O(6) quantum rotors on the honeycomb bilayer

Each site of the infinite honeycomb bilayer (one layer directly above the other) has a unit vector n with 6 components, whose squared angular momentum L² has levels l(l + 4). A site has 3 in-plane bonds and 1 interlayer bond.
H = ½ Σ L_i² − 3 Σ_in-plane n_i·n_j − (3/2) Σ_interlayer n_i·n_j.
Bound the ground-state energy per site, e.

Bounds are rounded outwards (lower ones down, upper ones up). Gaps come from the printed bounds.

Write the coupling as −(21/4)n·γn, where the matrix γ has 2/7 on in-plane bonds and 1/7 on interlayer bonds. Then −1 ≤ γ ≤ 1, and dropping L² gives e ≥ −21/4. Next give each bond the share |γ_ij| of its ends' kinetic energy. Its ground state is rotation invariant, and there it is |γ_ij| times the pendulum L² − (21/2) cos θ, with cos θ = n_i·n_j, which is tridiagonal on the zonal harmonics C_l, since cos θ C_l = ((l + 4)C_(l+1) + l C_(l−1))/(2l + 4). Its off-diagonal entries are negative, so putting any positive numbers in place of the C_l bounds it by the least ratio of a row's value to its C_l. Successive ratios C_l/C_(l−1) = 0.279, 0.19, 0.137, 0.126, 1, 1, … give at least −2.937. The shares add up to ½ per site, so e ≥ −1.469.

Completing a square gives L_i² ≥ div F_i − F_i² for any tangent field F_i. For a matrix B = b(γ), let F_i be the part of (Bn)_i tangent to the sphere, and s = n_i·(Bn)_i. Then L_i² ≥ 5(B_ii − s) + s² − (Bn)_i², and s² − 5s ≥ −25/4. What is left of H is a quadratic form in unit vectors, which its extreme eigenvalue bounds, so
e ≥ (5/2) tr b − 25/8 − ½ max(b² + (21/2)γ),
with the trace taken per site and the maximum over −1 ≤ γ ≤ 1. Closed walks, with steps u = 2/7 and v = 1/7, give tr γ² = 3u² + v² = 13/49, tr γ⁴ = 15u⁴ + 18u²v² + v⁴ = 313/2401 and tr γ⁶ = 93u⁶ + 225u⁴v² + 45u²v⁴ + v⁶ ≈ 0.0827, while tr γ = tr γ³ = tr γ⁵ = 0.
b = 3.28 − 1.6γ has tr b = 3.28 and b² + (21/2)γ = 10.7584 + 0.004γ + 2.56γ² ≤ 13.323, so e ≥ −1.587.
b = 3.39 − 1.71γ − 0.6γ² has tr b ≈ 3.23082 and b² + (21/2)γ = 11.4921 − 1.0938γ − 1.1439γ² + 2.052γ³ + 0.36γ⁴ ≤ 11.667, so e ≥ −0.882.
b = 3.35 − 1.57γ − 0.6γ² − 0.33γ³ has tr b ≈ 3.19082 and b² + (21/2)γ = 11.2225 − 0.019γ − 1.5551γ² − 0.327γ³ + 1.3962γ⁴ + 0.396γ⁵ + 0.1089γ⁶ ≤ 11.223, so e ≥ −0.760.
The spherical model's b = √(10.5 − (21/2)γ) has tr b ≥ 3.1028 by Gauss quadrature, so e ≥ −0.618, which is the spin-wave energy less 25/8.

From above, independent rotors with |ψ|² = exp(κ cos θ) have ⟨cos θ⟩ = m(κ) = I₃(κ)/I₂(κ) and energy (5/8)κm − (21/4)m². At κ = 3.1, m = 0.4378 and e ≤ −0.158. Let h = (21/2)γn. The Jastrow state |ψ|² = exp(½β Σ n·h) has, by parts, the energy ((5/8)β − ½)⟨n·h⟩. Take β = 0.33. Given the neighbours, n·h has the mean |h|m(β|h|). As m(x)/x falls, |h| ≤ 21/2, and ⟨h²⟩ ≥ 117/4 by Griffiths' inequality, ⟨n·h⟩ ≥ (39/14)m(3.465) ≥ 1.318, and e ≤ −0.387. Let |ψ|² be the distribution of the directions of Gaussian vectors, each component with covariance R = (21/2 + 0.49 − (21/2)γ)^(−1/2). Their correlation ρ ≥ 0.1906 and 0.1263 across bonds gives ⟨n_i·n_j⟩ = (75π/256)ρ ₂F₁(½, ½; 4; ρ²) ≥ 0.1758 and 0.1163. The kinetic energy is ⅛ of the Fisher information under rotations, which forgetting the lengths can't raise. So it is at most (15/4)(R_ii (R⁻¹)_ii − 1) ≤ 0.4560, and e ≤ 0.4560 − 9/2 × 0.1758 − 3/4 × 0.1163 ≤ −0.422.

The table collects the lower bounds, by the degree of b. Gaps to −0.422 are relative to the best trial state's |e|, 0.422.
method | e ≥ | gap | seconds
single bonds | −1.469 | 248% | –
degree 1 | −1.587 | 276% | 0.003
degree 2 | −0.882 | 109% | 0.01
degree 3 | −0.760 | 80% | 0.005
degree 5 | −0.656 | 55% | 0.008
degree 8 | −0.630 | 49% | 0.02
square root | −0.618 | 46% | 0.08
So −0.618 ≤ e ≤ −0.422. Second-order perturbation theory gives −(3/2 × 9 + 1/2 × 9/4)/30 ≈ −0.488, which isn't excluded. Spin waves give −21/4 + 5/2 × 3.103 ≈ 2.51, above a trial state.

With the coupling scaled, and the better lower bound's gap relative to the size of the upper bound:
factor | e ≥ (bonds) | e ≥ (square root) | e ≤ | state | gap
1/8 | −0.02862 | −0.00915 | −0.00757 | Jastrow | 21%
1/4 | −0.1125 | −0.0366 | −0.0298 | Jastrow | 23%
1/2 | −0.429 | −0.147 | −0.112 | Jastrow | 31%
2 | −4.39 | −2.66 | −1.96 | product | 36%
4 | −11.56 | −8.62 | −7.66 | product | 13%
16 | −63.15 | −56.10 | −54.43 | product | 3.1%